N-representability conditions along a potential curve: starting from 6 electrons in 5 orbitals of malononitrile with its C3–C4 bond stretched to 1.70 Å

We compare three geometries.
A. Malononitrile (C₃H₂N₂, SMILES N#CCC#N, with its heavy atoms numbered from the left), with its C3–C4 bond stretched from 1.45 to 1.70 Å. Bond lengths in Å: C4–N5 1.14.
B. Malononitrile, with its C3–C4 bond stretched from 1.45 to 2.00 Å. Bond lengths in Å: C4–N5 1.14.
C. Malononitrile, with its C3–C4 bond stretched from 1.45 to 3.60 Å. Bond lengths in Å: C4–N5 1.14.

We keep 6 electrons in 5 atom-centred combinations of RHF/6-31G* orbitals, and freeze the other 28. They are 1 = sp(C3→C4), 2 = sp(C4→C3), 3 = sp(N5), 4 = p(C4), 5 = p(N5). At C, 1 = p(C3→C4).

H = Σ h_pq E_pq + ½ Σ (pq|rs)(E_pq E_rs − δ_qr E_ps), where E_pq = a_p†a_q + b_p†b_q, and a and b annihilate up and down electrons. Our bounds are for this finite model, defined by these rounded integrals, with h_pq = h_qp, (pq|rs) = (qp|rs) = (rs|pq) and all others zero. Repulsion integrals under 2 were replaced by their mean field. All energies are in millihartree. H leaves out the nuclear repulsion and the frozen electrons' energy, which change with the geometry, so only the gaps can be compared between geometries. Each integral is given at A/B/C.
h11 = −1836/−1636/−1032, h22 = −2530/−2437/−2178, h33 = −2798/−2774/−2680, h44 = −2359/−2290/−2147, h55 = −2647/−2619/−2524, h12 = −352/−211/−45, h13 = −12/−13/−23, h14 = −1/−3/−1, h15 = 3/3/1, h23 = 34/39/53, h24 = 4/3/0, h25 = −2/−2/−1, h45 = −155/−155/−154
(11|11) = 756/688/562, (11|22) = 455/382/193, (11|33) = 182/166/114, (11|44) = 338/291/160, (11|55) = 205/185/123, (22|22) = 790/726/610, (22|33) = 279/272/255, (22|44) = 609/583/535, (22|55) = 325/317/298, (33|33) = 770/769/762, (33|44) = 326/324/320, (33|55) = 662/662/654, (44|44) = 637/633/626, (44|55) = 387/386/385, (55|55) = 751/751/744
(12|12) = 12/10/3, (14|14) = 2/0/0, (23|23) = 2/0/0, (24|24) = 80/78/78, (25|25) = 4/4/3, (34|34) = 4/4/4, (35|35) = 91/91/90, (45|45) = 8/8/8
(11|12) = −5/−13/−17, (11|13) = −6/−6/−6, (11|23) = 9/7/4, (11|45) = −9/−7/−2, (22|12) = 10/2/−4, (22|13) = −5/−4/−2, (22|14) = −2/0/0, (22|23) = 18/12/0, (22|45) = −20/−19/−17, (33|12) = 0/−2/−3, (33|23) = −4/−3/−5, (33|45) = −21/−21/−21, (44|12) = 0/−4/−4, (44|13) = −5/−4/−3, (44|23) = 8/4/−8, (44|45) = −6/−5/−5, (55|12) = 0/−3/−4, (55|23) = −4/−5/−9, (55|45) = −11/−11/−12
(14|24) = 2/2/3, (14|35) = 0/0/2, (15|24) = 0/0/2, (15|35) = 0/2/5, (24|25) = −12/−12/−11, (24|34) = −7/−7/−8, (24|35) = 7/7/8, (25|34) = 2/2/2, (25|35) = −8/−9/−7, (34|35) = −12/−12/−12

We want one set of conditions that bounds the energy E of the lowest singlet well at all three geometries. Which are needed where? The variational 2-RDM (two-electron reduced density matrix) lower bound, or bootstrap, is a semidefinite program. Its unknowns are the one- and two-body moments (expectation values), and it minimizes ⟨H⟩ under conditions that the true state meets. The moments that it finds, the minimizer, need not be those of any state. They can be taken real, and averaged over spin rotations. We start with the sum rules ⟨N⟩ = 6, ⟨E_pq N⟩ = 6⟨E_pq⟩ and ⟨S²⟩ = 0, and with ⟨O†O⟩ ≥ 0 for every O that removes two electrons (the P condition), adds two (Q) or moves one (G). At each step we try further conditions, going on to larger ones, up to a limit, if none gains much. We shortlist them by their results, and from that list keep the cheapest that lowers the largest gap at least nine tenths as much as the best.

For orbital 1, say, α1 = a1†a1, β1 = b1†b1, α1′ = 1 − α1, n1 = E11, m1 = 2 − n1, q1 = n1 − 1, S1 is its spin, and z1 and s1 project on zero and single occupation. Numbers are computed in floating point unless they are called proved. Proved bounds are rounded outwards. Unproved energies and gains can be off by 1 in their last digit, as we round them so that they add up. Working uses the printed numbers, an expectation value given without working uses the unrounded moments, and a 0 may be a small number rounded.

The upper bounds come from trial states. Their main configurations are given as the number of electrons in each orbital, with their weights rounded down.
At A, the lowest singlet eigenvector is at −9990.053, with 11211 39.1%, 02211 16.6%, 11202 10.8%, 20211 9.3%, 11220 8.8%, 02202 5.5%.
At B, the lowest singlet eigenvector is at −9544.691, with 11211 40.6%, 02211 18.2%, 11202 11.0%, 11220 9.1%, 02202 6.3%, 20211 5.9%.
At C, the lowest singlet eigenvector is at −8619.077, with 11211 39.4%, 02211 22.2%, 11220 9.7%, 11202 9.3%, 02202 8.7%, 02220 3.8%.

Step 1. P, Q and G leave gaps of 2.290, 3.105 and 5.869.

We look at A. We show a few of the moments, rounded, in units of 10⁻⁴. We mostly pick ones that differ a lot from the trial state's, or that a test below depends on.
moment | meaning | trial state | minimizer
S1·S2 | spin correlation of sp(C3→C4) and sp(C4→C3) | −4401 | −4461
S1·S4 | spin correlation of sp(C3→C4) and p(C4) | −235 | −282
S1·S5 | spin correlation of sp(C3→C4) and p(N5) | 217 | 280
S2·S4 | spin correlation of sp(C4→C3) and p(C4) | 222 | 286
S2·S5 | spin correlation of sp(C4→C3) and p(N5) | −240 | −288
E53² | a pair from sp(N5) to p(N5) | −297 | −317
E42E52 | electrons from sp(C4→C3) to p(C4) and from sp(C4→C3) to p(N5) | 79 | 271
Against the trial state, the minimizer changes the terms of H that move no electrons by −4.12. Among the others, it saves most on moving two electrons from sp(C4→C3) to p(C4) and p(N5) (−0.46), then a pair from sp(N5) to p(N5) (−0.18).

To find the numbered tests, we scan thousands of simple inequalities at the minimizer, and pick a few that it breaks, favouring short ones with a large estimated gain.

Erdahl's T1 condition is ⟨O†O + OO†⟩ ≥ 0 for any sum O of products of three annihilators. The three-body terms cancel.
(1) This tests the amplitude for moving an electron from sp(N5) to sp(C4→C3) with the T1 operators u = a1a2b4, v = a1a3b4 and w = b1a2a4, writing (u,v) for ⟨u†v + vu†⟩.
(u,u) = ⟨α1α2β4 + α1′α2′β4′⟩ = ⟨¼ + ¼ q1q2 + ¼ q1q4 + ¼ q2q4 + ⅓ S1·S2 − ⅓ S1·S4 − ⅓ S2·S4⟩ = 2500 + ¼(−3912) + ¼(267) + ¼(−301) + ⅓(−4461) − ⅓(−282) − ⅓(286) ≈ 25.2
(v,v) = ⟨α1α3β4 + α1′α3′β4′⟩ = ⟨¼ + ¼ q1 + ¼ q4 − ¼ q1m3 + ¼ q1q4 − ¼ m3q4 + ⅓ S1·S3 − ⅓ S1·S4 − ⅓ S3·S4⟩ = 2500 + ¼(−1098) + ¼(−440) − ¼(52) + ¼(267) − ¼(4) + ⅓(−69) − ⅓(−282) − ⅓(−6) ≈ 2241
(w,w) = ⟨β1α2α4 + β1′α2′α4′⟩ = ⟨¼ + ¼ q1q2 + ¼ q1q4 + ¼ q2q4 − ⅓ S1·S2 − ⅓ S1·S4 + ⅓ S2·S4⟩ = 2500 + ¼(−3912) + ¼(267) + ¼(−301) − ⅓(−4461) − ⅓(−282) + ⅓(286) ≈ 3190
(u,v) = ⟨−a2†a3 + a2†a3α1 + a2†a3β4⟩ = ⟨⅙ E23q1 + ⅓ E23q4 − ⅙ E13E21 + ⅙ E43E24⟩ = ⅙(−348) + ⅓(144) − ⅙(1799) + ⅙(467) = −232
(u,w) = ⟨−a1†b4†b1a4⟩ = ⟨⅔ S1·S4⟩ = ⅔(−282) = −188
(v,w) = 0
For O = 18u + 2v + w, (O,O) = 324(25.2) + 4(2241) + 3190 + 72(−232) + 36(−188) + 4(0) ≈ −3153, which is impossible. The trial state gives 1465.

We look at B.
moment | meaning | trial state | minimizer
s1 | sp(C3→C4) singly occupied | 6242 | 6302
S1·S5 | spin correlation of sp(C3→C4) and p(N5) | 295 | 368
S2·S4 | spin correlation of sp(C4→C3) and p(C4) | 301 | 378
E42E52 | electrons from sp(C4→C3) to p(C4) and from sp(C4→C3) to p(N5) | 112 | 374
E51E52 | electrons from sp(C3→C4) to p(N5) and from sp(C4→C3) to p(N5) | −56 | −331
Against the trial state, the minimizer changes the terms of H that move no electrons by −4.37. Among the others, it saves most on moving two electrons from sp(C4→C3) to p(C4) and p(N5) (−0.63), then a pair from sp(N5) to p(N5) (−0.41), then a pair from sp(C4→C3) to p(C4) (−0.21).

(2) This tests the amplitude for moving an electron from sp(N5) to sp(C4→C3) with the T1 operators u = a1b1a2, v = a1b1a3 and w = a1a5b5.
(u,u) = ⟨α1β1α2 + α1′β1′α2′⟩ = ⟨½ − ½ s1 + ½ q1q2⟩ = 23
(v,v) = ⟨α1β1α3 + α1′β1′α3′⟩ = ⟨½ + ½ q1 − ½ s1 − ½ q1m3⟩ = 896
(w,w) = ⟨α1α5β5 + α1′α5′β5′⟩ = ⟨½ − ½ s5 + ½ q1q5⟩ = 1516
(u,v) = ⟨−a2†a3 + a2†a3α1 + a2†a3β1⟩ = ⟨½ E23q1⟩ = −151
(u,w) = ⟨−a5†b5†b1a2⟩ = ⟨−½ E51E52⟩ = 166
(v,w) = ⟨−a5†b5†b1a3⟩ = ⟨−½ E51E53⟩ = 5
For O = 13u + 2v − w, (O,O) = 169(23) + 4(896) + 1516 + 52(−151) − 26(166) − 4(5) = −3201, which is impossible. The trial state gives 1688. Mixing in 3201/4889 ≈ 65% of the trial state would repair it, so alone it can close at most that much of the gap.

We look at C.
moment | meaning | trial state | minimizer
s1 | p(C3→C4) singly occupied | 6354 | 6460
S1·S4 | spin correlation of p(C3→C4) and p(C4) | −479 | −598
S2·S4 | spin correlation of sp(C4→C3) and p(C4) | 423 | 569
E42² | a pair from sp(C4→C3) to p(C4) | −217 | −454
E51E52 | electrons from p(C3→C4) to p(N5) and from sp(C4→C3) to p(N5) | −111 | −463
Against the trial state, the minimizer changes the terms of H that move no electrons by −6.94. Among the others, it saves most on moving a pair from sp(C4→C3) to p(C4) (−1.85), then a pair from sp(N5) to p(N5) (−1.06), then two electrons from sp(C4→C3) to p(C4) and p(N5) (−0.79).

(3) This tests the amplitude for moving two electrons from p(C3→C4) and sp(C4→C3) to p(N5) with the T1 operators u = a1b1a2, v = a1a5b5 and w = a2b2a3.
(u,u) = ⟨α1β1α2 + α1′β1′α2′⟩ = ⟨½ − ½ s1 + ½ q1q2⟩ = 5000 − ½(6460) + ½(−3543) = −1.5, which is already impossible
(v,v) = ⟨α1α5β5 + α1′α5′β5′⟩ = ⟨½ − ½ s5 + ½ q1q5⟩ = 5000 − ½(6579) + ½(−478) = 1471.5
(w,w) = ⟨α2β2α3 + α2′β2′α3′⟩ = ⟨½ + ½ q2 − ½ s2 − ½ q2m3⟩ = 5000 + ½(3875) − ½(5862) − ½(485) = 3764
(u,v) = ⟨−a5†b5†b1a2⟩ = ⟨−½ E51E52⟩ = −½(−463) = 231.5
(u,w) = ⟨−a1†b1†b2a3⟩ = ⟨−½ E12E13⟩ = −½(508) = −254
(v,w) = 0
For O = 16u − 2v + w, (O,O) = 256(−1.5) + 4(1471.5) + 3764 − 64(231.5) + 32(−254) − 4(0) = −13678, which is impossible. The trial state gives 4917.

(4) An odd number of electrons in p(C3→C4), p(C4) and p(N5) leaves a net spin. With Y = q1 − q4 − q5 and T = S1 + S4 + S5, Y + 2Tz is odd, so its square is at least 1, and averaging over rotations gives 3Y² + 4T² ≥ 3.
⟨Y²⟩ = ⟨3 − s1 − s4 − s5 − 2 q1q4 − 2 q1q5 + 2 q4q5⟩ = 30000 − 6460 − 6557 − 6579 − 2(573) − 2(−478) + 2(−3350) = 3514
⟨T²⟩ = ⟨¾ s1 + ¾ s4 + ¾ s5 + 2 S1·S4 + 2 S1·S5 + 2 S4·S5⟩ = ¾(6460) + ¾(6557) + ¾(6579) + 2(−598) + 2(477) + 2(−4868) = 4719
⟨3Y² + 4T² − 3⟩ = 3(3514) + 4(4719) − 30000 = −582, which is impossible. The trial state gives 466. So alone it can close at most 582/1048 ≈ 56% of the gap.

T2 is like T1, but for products of a creator followed by two annihilators. T2′ extends T2 by letting each of its two squares add its own single annihilators, on any of the same orbitals, to O. Three sets in braces give the orbitals for each of O's three factors. Doublet or quartet limits O to that spin. We can ask that a few orbitals have a positive reduced density matrix, with only the electron numbers and spins that the other orbitals can complete. Its higher moments are new unknowns, shared with any other condition on those orbitals.
A condition's cost is its number of Lagrange multipliers: one for an equation or inequality, and r(r + 1)/2 for each spin block with r rows, which makes 1000 for P, Q and G. Its gain is the rise in the bound when we add it and solve again.
To search for good orbitals for a type of condition, we estimate the gains of many choices at one geometry, solve with up to three of the most promising, and list the best at that geometry. Other candidates may just take the orbitals of a numbered test. In all we solve with 19 conditions, and list 12.
condition | cost | gain at A | gain at B | gain at C | largest gap
(2) alone | 1 | 0.063 | 0.325 | 0.726 | 5.143
(4) alone | 1 | 0.000 | 0.000 | 0.206 | 5.663
(3) with any coefficients | 6 | 0.139 | 0.356 | 0.979 | 4.890
T1 on {1}{4}{2,3} | 13 | 0.373 | 0.352 | 0.253 | 5.616
(4) for every choice of orbitals | 30 | 0.000 | 0.000 | 0.206 | 5.663
doublet T1 on {1}{4,5}{1,2,3} | 55 | 1.056 | 1.292 | 1.927 | 3.942
doublet T1 on {1}{1,2,4}{1,2,5} | 55 | 0.755 | 1.123 | 1.987 | 3.882
density matrix of {1,2,4} | 91 | 1.256 | 1.813 | 2.894 | 2.975
(2) for every choice of orbitals | 120 | 0.063 | 0.325 | 0.726 | 5.143
T1 on {1,2}{2,5}{1,3,5} | 130 | 0.569 | 0.748 | 1.225 | 4.644
T2′ on {4,5}†{1,2}{1,2} | 139 | 1.008 | 1.243 | 1.729 | 4.140
doublet T1 on {1,2}{1,4,5}{2,4,5} | 171 | 1.208 | 1.666 | 3.227 | 2.642
We keep doublet T1 on {1,2}{1,4,5}{2,4,5}, and the gaps become 1.082, 1.439 and 2.642.

Step 2. The largest gap is at C.
moment | meaning | trial state | minimizer
s4 | p(C4) singly occupied | 6518 | 6544
S1·S5 | spin correlation of p(C3→C4) and p(N5) | 406 | 481
S2·S5 | spin correlation of sp(C4→C3) and p(N5) | −495 | −570
E53² | a pair from sp(N5) to p(N5) | −292 | −400
E43E53 | electrons from sp(N5) to p(C4) and from sp(N5) to p(N5) | 432 | 605

(5) This tests the amplitude for moving two electrons from sp(N5) to p(C4) and p(N5) with the T1 operators u = a4b4a5, v = a2b2a4 and w = a3b3a4.
(u,u) = ⟨α4β4α5 + α4′β4′α5′⟩ = ⟨½ − ½ s4 + ½ q4q5⟩ = 5000 − ½(6544) + ½(−3414) = 21
(v,v) = ⟨α2β2α4 + α2′β2′α4′⟩ = ⟨½ − ½ s2 + ½ q2q4⟩ = 5000 − ½(5889) + ½(−762) = 1674.5
(w,w) = ⟨α3β3α4 + α3′β3′α4′⟩ = ⟨½ − ½ m3 + ½ q4 + z3 − ½ m3q4⟩ = 5000 − ½(651) + ½(−584) + 34 − ½(−195) = 4514
(u,v) = ⟨−a5†b4†b2a2⟩ = ⟨−½ E42E52⟩ = −½(335) = −167.5
(u,w) = ⟨−a5†b4†b3a3⟩ = ⟨−½ E43E53⟩ = −½(605) = −302.5
(v,w) = ⟨a2†b2†b3a3⟩ = ⟨½ E23²⟩ = ½(70) = 35
For O = 14u + v + w, (O,O) = 196(21) + 1674.5 + 4514 + 28(−167.5) + 28(−302.5) + 2(35) = −2785.5, which is impossible. The trial state gives 2663. So alone it can close at most 2785.5/5448.5 ≈ 51% of the gap.

(6) X = q4 + q5, the electrons in p(C4) and p(N5) less 2, takes integer values, so X² ≥ X.
⟨X⟩ = ⟨q4 + q5⟩ = −584 + 683 = 99
⟨X²⟩ = ⟨2 − s4 − s5 + 2 q4q5⟩ = 20000 − 6544 − 6544 + 2(−3414) = 84
⟨½X(X − 1)⟩ = ½(84) − ½(99) = −7.5, which is impossible. The trial state gives 28.5. So alone it can close at most 7.5/36 ≈ 21% of the gap.

We solve with 13 conditions, and list 7.
condition | cost | gain at A | gain at B | gain at C | largest gap
(6) alone | 1 | 0.000 | 0.000 | 0.015 | 2.627
(5) alone | 1 | 0.000 | 0.000 | 0.121 | 2.521
(5) with any coefficients | 6 | 0.000 | 0.000 | 0.138 | 2.504
density matrix of {4,5} | 15 | 0.000 | 0.000 | 0.015 | 2.627
T2 on {1,2,3}†{4,5}{4,5} | 84 | 0.035 | 0.078 | 0.149 | 2.493
density matrix of {2,4,5} | 91 | 0.358 | 0.541 | 0.614 | 2.028
doublet T1 on {4,5}{2,3,4}{2,3,5} | 171 | 0.370 | 0.496 | 0.625 | 2.017
We keep the density matrix of {2,4,5}, and the gaps become 0.724, 0.898 and 2.028.

Step 3. The largest gap is at C.
moment | meaning | trial state | minimizer
m3 | holes in sp(N5) | 562 | 644
q1m3 | excess electrons in p(C3→C4) times holes in sp(N5) | 37 | 95
S1·S3 | spin correlation of p(C3→C4) and sp(N5) | −363 | −403
E53² | a pair from sp(N5) to p(N5) | −292 | −386
E21m1 | an electron from p(C3→C4) to sp(C4→C3), times holes in p(C3→C4) | 6307 | 6268

(7) This tests the amplitude for moving an electron from p(C3→C4) to sp(C4→C3) with the T1 operators u = a1b1a3, v = a1b2a3 and w = a1a3b3.
(u,u) = ⟨α1β1α3 + α1′β1′α3′⟩ = ⟨½ + ½ q1 − ½ s1 − ½ q1m3⟩ = 108
(v,v) = ⟨α1β2α3 + α1′β2′α3′⟩ = ⟨¼ + ¼ q1 + ¼ q2 + ¼ q1q2 − ¼ q1m3 − ¼ q2m3 − ⅓ S1·S2 + ⅓ S1·S3 − ⅓ S2·S3⟩ = 2904
(w,w) = ⟨α1α3β3 + α1′α3′β3′⟩ = ⟨½ + ½ q1 − ½ m3 + z3 − ½ q1m3⟩ = 3000
(u,v) = ⟨b2†b1α1 − b2†b1α3′⟩ = ⟨½ E21 − ½ E21m1 − ⅓ E21m3 + ⅙ E23E31⟩ = 556
(u,w) = ⟨−b1†b3α1 + b1†b3α3′⟩ = ⟨−½ E13n1 + ½ E13m3⟩ = −253
(v,w) = ⟨−b2†b3α1 + b2†b3α3′⟩ = ⟨−⅓ E23 + ½ E23m3 − ⅓ E23q1 − ⅙ E13E21⟩ = 39
For O = 11u − 2v + w, (O,O) = 121(108) + 4(2904) + 3000 − 44(556) + 22(−253) − 4(39) = −2502, which is impossible. The trial state gives 1049.

Braces limit O to some orbitals.
We solve with 19 conditions, and list 9.
condition | cost | gain at A | gain at B | gain at C | largest gap
(7) with any coefficients | 6 | 0.000 | 0.001 | 0.194 | 1.834
T1 on {1}{3}{1,2,3} | 11 | 0.000 | 0.002 | 0.210 | 1.818
T2 on {2,3}†{3}{1,2} | 46 | 0.000 | 0.000 | 0.038 | 1.990
T2′ on {1,3} | 81 | 0.000 | 0.000 | 0.001 | 2.027
density matrix of {1,2,3} | 91 | 0.310 | 0.270 | 0.479 | 1.549
T2 on {4,5}†{1,2,3}{1,2,3} | 192 | 0.094 | 0.040 | 0.176 | 1.852
T1 on {1,2,3,5} | 220 | 0.101 | 0.085 | 0.337 | 1.691
quartet T2 on {1,2,3,4,5}†{1,4,5}{2,4,5} | 465 | 0.412 | 0.343 | 0.437 | 1.591
density matrix of {2,3,4,5} | 475 | 0.632 | 0.734 | 1.757 | 0.271
We keep the density matrix of {2,3,4,5}, and the gaps become 0.092, 0.164 and 0.271.

The non-parallelity error, the largest gap less the smallest, has gone from 3.579 to 0.179. For comparison, P, Q and G would leave 0.200, 0.325 and 0.873 with all of T1 at a cost of 875, or 0.011, 0.024 and 0.132 with all of T2′ at a cost of 10455.

For the conditions that we kept, the Lagrange multipliers write H as a constant plus terms with nonnegative expectation values (a sum-of-squares certificate, too long to print). Rounding them and the trial states, checking in exact arithmetic and rounding the result outwards proves −9990.145 ≤ E(A) ≤ −9990.053, −9544.855 ≤ E(B) ≤ −9544.691 and −8619.348 ≤ E(C) ≤ −8619.076.
Evaluating the certificate in the trial state shows where the remaining gap at C is, rounded so as to add up: 0.032 in P, 0.029 in Q, 0.124 in G, 0.063 in doublet T1 on {1,2}{1,4,5}{2,4,5}, 0.001 in the density matrix of {2,4,5} and 0.022 in the density matrix of {2,3,4,5}.